Weighted clusters for the spin-1/2 Heisenberg model in a field on the triangle-decorated face-centred cubic lattice, J = (1, 1), h = 2

Spins 1/2 sit on the infinite face-centred cubic lattice with an extra site joined to both ends of every bond. Its 3D cell has seven sites (A, B1 to B6), and A(1,0,0) is A shifted by (1,0,0) cells. Each cell's 18 bonds form two symmetry classes:
class 1, J₁ = 1: A–A(1,0,0), A–A(0,1,0), A–A(0,0,1), A–A(1,−1,0), A–A(1,0,1), A–A(0,1,1) (original bonds, making a connected net)
class 2, J₂ = 1: A–B1, A–B1(0,−1,−1), A–B2, A–B2(0,−1,0), A–B3, A–B3(−1,0,−1), A–B4, A–B4(−1,1,0), A–B5, A–B5(0,0,1), A–B6, A–B6(1,0,0) (making a connected net)
H = Σ J Sᵢ·Sⱼ − h Σ Sᶻᵢ counts each bond once, with h = 2 and ħ = 1. Bound the ground-state energy per site, e.

Bounds are rounded outwards (lower ones down, upper ones up), and the levels in the term-by-term sum down. Unless stated otherwise, gaps and percentages come from the printed numbers.

Let c₁, c₂ be the means of ⟨S·S⟩ over each class and m(A), m(B) those of ⟨Sᶻ⟩ over each letter's sites. Then e = (6/7)c₁ + (12/7)c₂ − (2/7)m(A) − (12/7)m(B). Let each bond take the field (1/12)|J| from an A site and |J| from a B site. One bond splits by its total Sᶻ, with levels −0.75, 0.25, 1/6, 1/3 in class 1; −0.25 ± √(0.5² + (11/24)²), −7/24, 19/24 in class 2. Term by term, e ≥ −(6/7) × 0.75 − (12/7) × 0.9283 > −2.2343.

Any state bounds e from above. These repeat a unit along the given cell vectors, perhaps with commuting or disjoint gates on top, so that interval arithmetic can evaluate them on the infinite lattice.
optimized unit | repeated by | e ≤
28 unentangled spins | (1,1,1) (1,0,2) (1,−1,−1) | −1.0221
14 spins with 36 commuting gates exp(−iθSᶻSᶻ), one a bond, in local axes | (1,0,0) (1,−1,1) (0,1,1) | −1.0826
one 14-site cluster | (1,0,0) (1,−1,1) (0,1,1) | −1.0572
one 14-site cluster joined by two 4-site gates | (1,0,0) (1,−1,1) (0,1,1) | −1.0741

For Anderson's cluster bound, spread one cell's total couplings, 6 for c₁, 12 for c₂, −2 for m(A) and −12 for m(B), over the matching terms in a cluster, to make an operator W. Averaged over its symmetry copies, ⟨W⟩ = 7e in the ground state, so e ≥ λ/7 for its lowest eigenvalue λ. The weights can be tuned, and other terms added with weights that cancel over equivalent places, since neither changes that average. These are six of 50 clusters tried with tuned weights, each the best trade-off of bound and simplicity in its size range, except III, picked as a weaker contrast:
I, a class-1 triangle with two of its 55 neighbours: A, A(1,0,0), A(0,0,−1), A(0,1,0), B5
II, a class-1 tetrahedron with three of its 66 neighbours: A, A(1,0,0), A(0,1,0), A(0,0,−1), B2, B5, B1(0,0,−1)
III, a class-1 square with four of its 70 neighbours: A, A(1,0,0), A(1,1,1), A(0,1,1), B1, B1(1,0,0), B6(1,0,0), B6(1,1,1)
IV, a class-2 bond with seven of its 23 neighbours: A, B1, A(0,1,1), A(0,0,1), A(−1,1,0), A(−1,0,0), B6, A(0,1,0), A(1,0,1)
V, a class-2 bond with ten of its 23 neighbours: A, B1, A(0,1,1), B1(0,−1,−1), B6, B6(1,0,0), A(1,0,0), A(−1,0,0), A(0,1,0), A(0,0,1), A(−1,1,0), A(1,0,1)
VI, a class-2 bond with eleven of its 23 neighbours: A, B1, A(0,1,1), B1(0,−1,−1), A(0,−1,−1), A(1,0,0), A(−1,0,0), A(0,1,0), A(0,0,1), A(−1,1,0), A(1,0,1), B6, B6(1,0,0)

The table has certified lower bounds on e, with the number of free weights in brackets. The gap is from a row's best bound to the best trial state's energy, relative to that energy's magnitude, 1.0826.
cluster | sites | bonds by class | equal weights | tuned weights | added pair terms | added three-site terms | gap | seconds
I | 5 | 6+2 | −1.5525 | −1.2109 (3) | −1.2071 (7) | −1.2046 (11) | 11% | 0.2
II | 7 | 6+6 | −1.3962 | −1.1931 (2) | −1.1909 (6) | −1.1878 (14) | 9.7% | 0.6
III | 8 | 4+8 | −1.3036 | none free | none free | none free | 20% | 0.4
IV | 9 | 14+4 | −1.5655 | −1.1885 (15) | −1.1863 (47) | −1.1780 (158) | 8.8% | 8
V | 12 | 17+7 | −1.5398 | −1.1768 (14) | −1.1729 (50) | −1.1636 (204)* | 7.5% | 50
VI | 13 | 18+8 | −1.5017 | −1.1726 (17) | −1.1693 (67) | not run | 8.0% | 10
A * marks a search that stopped early. On V, tuned weights close 79% of the gap from −1.5398, added pair terms 0.85% and added three-site terms 2.0%. The 7 sites of II beat the 8 of III by 0.1158.

Number the sites of V from 1 to 12. Each row's terms share its weight evenly.
for | terms | equal weight | mean in a ground state of that W | tuned weight
c₁ | 1–3 | 6/17 | 0.221 | 1.27
c₁ | 1–7, 1–8 | 12/17 | 0.213 | 1.52
c₁ | 1–9, 1–10, 1–11, 1–12 | 24/17 | −0.249 | 1.639
c₁ | 3–9, 3–10, 3–11, 3–12 | 24/17 | −0.306 | 0.92
c₁ | 7–9, 7–12, 8–10, 8–11 | 24/17 | −0.354 | 0.278
c₁ | 9–11, 10–12 | 12/17 | 0.227 | 0.373
c₂ | 1–2 | 12/7 | −0.322 | 2.499
c₂ | 1–4 | 12/7 | −0.363 | 0.352
c₂ | 1–5, 1–6 | 24/7 | −0.317 | 3.886
c₂ | 2–3 | 12/7 | −0.404 | 2.156
c₂ | 5–8, 6–7 | 24/7 | −0.416 | 3.107
m(A) | 1 | −0.25 | −0.429 | −1.677
m(A) | 3 | −0.25 | −0.423 | −0.459
m(A) | 7, 8 | −0.5 | −0.417 | −0.964
m(A) | 9, 10, 11, 12 | −1 | 0.466 | 1.1
m(B) | 2 | −3 | 0.450 | −4.861
m(B) | 4 | −3 | 0.479 | −0.097
m(B) | 5, 6 | −6 | 0.445 | −7.042
Equal weights let c₁ be −0.354 on 7–9 but 0.227 on the equivalent 9–11. Tuning gives these two terms the weights 0.070 and 0.19, and both means become −0.080 in a mixture of the tuned W's lowest states. For total Sᶻ = −2, −1, 0, 1, 2, W's lowest levels are −8.2252, −8.2374, −8.2378, −8.2374, −8.1481, and no other sector goes below the least of them. With these rounded weights, interval Cholesky factorization proves W ≥ −8.2379, so e ≥ −1.1769. The table's −1.1768 comes from a separate certificate, with the weights tuned to seven decimals.

That optimum still tells apart operators that the lattice makes equivalent. Added terms equalize the sets (a), (b) and (c) in turn, each the best of up to four tried, using four of the 36 further free weights.
set | added terms | mean just before its turn | weight
(a) | SˣSˣ + SʸSʸ on 4–9, 4–10, 4–11, 4–12 | 0.064 | 0.238
(a) | SˣSˣ + SʸSʸ on 5–9, 5–12, 6–10, 6–11 | 0.013 | −0.238
(b) | SˣSˣ + SʸSʸ on 2–7, 2–8 | −0.001 | −0.051
(b) | SˣSˣ + SʸSʸ on 3–5, 3–6 | −0.002 | −0.055
(b) | SˣSˣ + SʸSʸ on 4–7, 4–8 | 0.044 | 0.106
(c) | SˣSˣ + SʸSʸ on 3–4 | 0.047 | 0.08
(c) | SˣSˣ + SʸSʸ on 5–7, 6–8 | 0.002 | −0.08
The 18 earlier weights are now 1.228, 1.562, 1.71, 0.843, 0.29, 0.367, 2.449, 0.487, 3.864, 2.092, 3.108, −1.658, −0.486, −0.949, 1.093, −4.754, −0.139, −7.107. With this rounding, W ≥ −8.2293, so e ≥ −1.1757, a gain of 0.0012. With unrounded weights, the three steps bring 48%, 31% and 21% of the gain. The table's −1.1729 comes from a separate certificate, with all 50 free weights tuned to seven decimals.

The best lower bound is the table's entry for V with added three-site terms, whose certificate isn't printed. So −1.1636 ≤ e ≤ −1.0826, which is 0.0605 to 0.1415 below the unentangled state's −1.0221.
uncertified mean | optimum of cluster V | best trial state | difference × coefficient in e
c₁ | −0.0512 | 0.0156 | 0.0573
c₂ | −0.2377 | −0.2014 | 0.0622
m(A) | −0.2180 | −0.2494 | 0.0090
m(B) | 0.4516 | 0.4795 | −0.0478
The last column adds up to 0.0807, which differs from cluster V's gap of 0.0810 as its optimum's means are only approximate.

Retuning cluster V, without added terms, at other values of h gives these bounds, beside its uncertified means:
h | e ≥ | c₁ | c₂ | m(A) | m(B)
0.5 | −0.6905 | −0.01 | −0.31 | −0.21 | 0.37
1 | −0.8408 | −0.02 | −0.30 | −0.23 | 0.40
1.5 | −1.0032 | −0.05 | −0.27 | −0.22 | 0.43
2.5 | −1.3583 | −0.09 | −0.21 | −0.18 | 0.46
3 | −1.5448 | −0.11 | −0.18 | −0.17 | 0.47
4 | −1.9349 | −0.15 | −0.12 | −0.11 | 0.48
Used as a trial state at another h, the original ground state has energy e + (−(1/7)m(A) − (6/7)m(B))(h − 2), which can't be below that row's bound. Since e ≤ −1.0826, h = 4 gives (1/7)m(A) + (6/7)m(B) ≤ (−1.9349 + 1.0826)/(−2) ≤ 0.427 and h = 0.5 gives (1/7)m(A) + (6/7)m(B) ≥ (−0.6905 + 1.0826)/1.5 ≥ 0.261.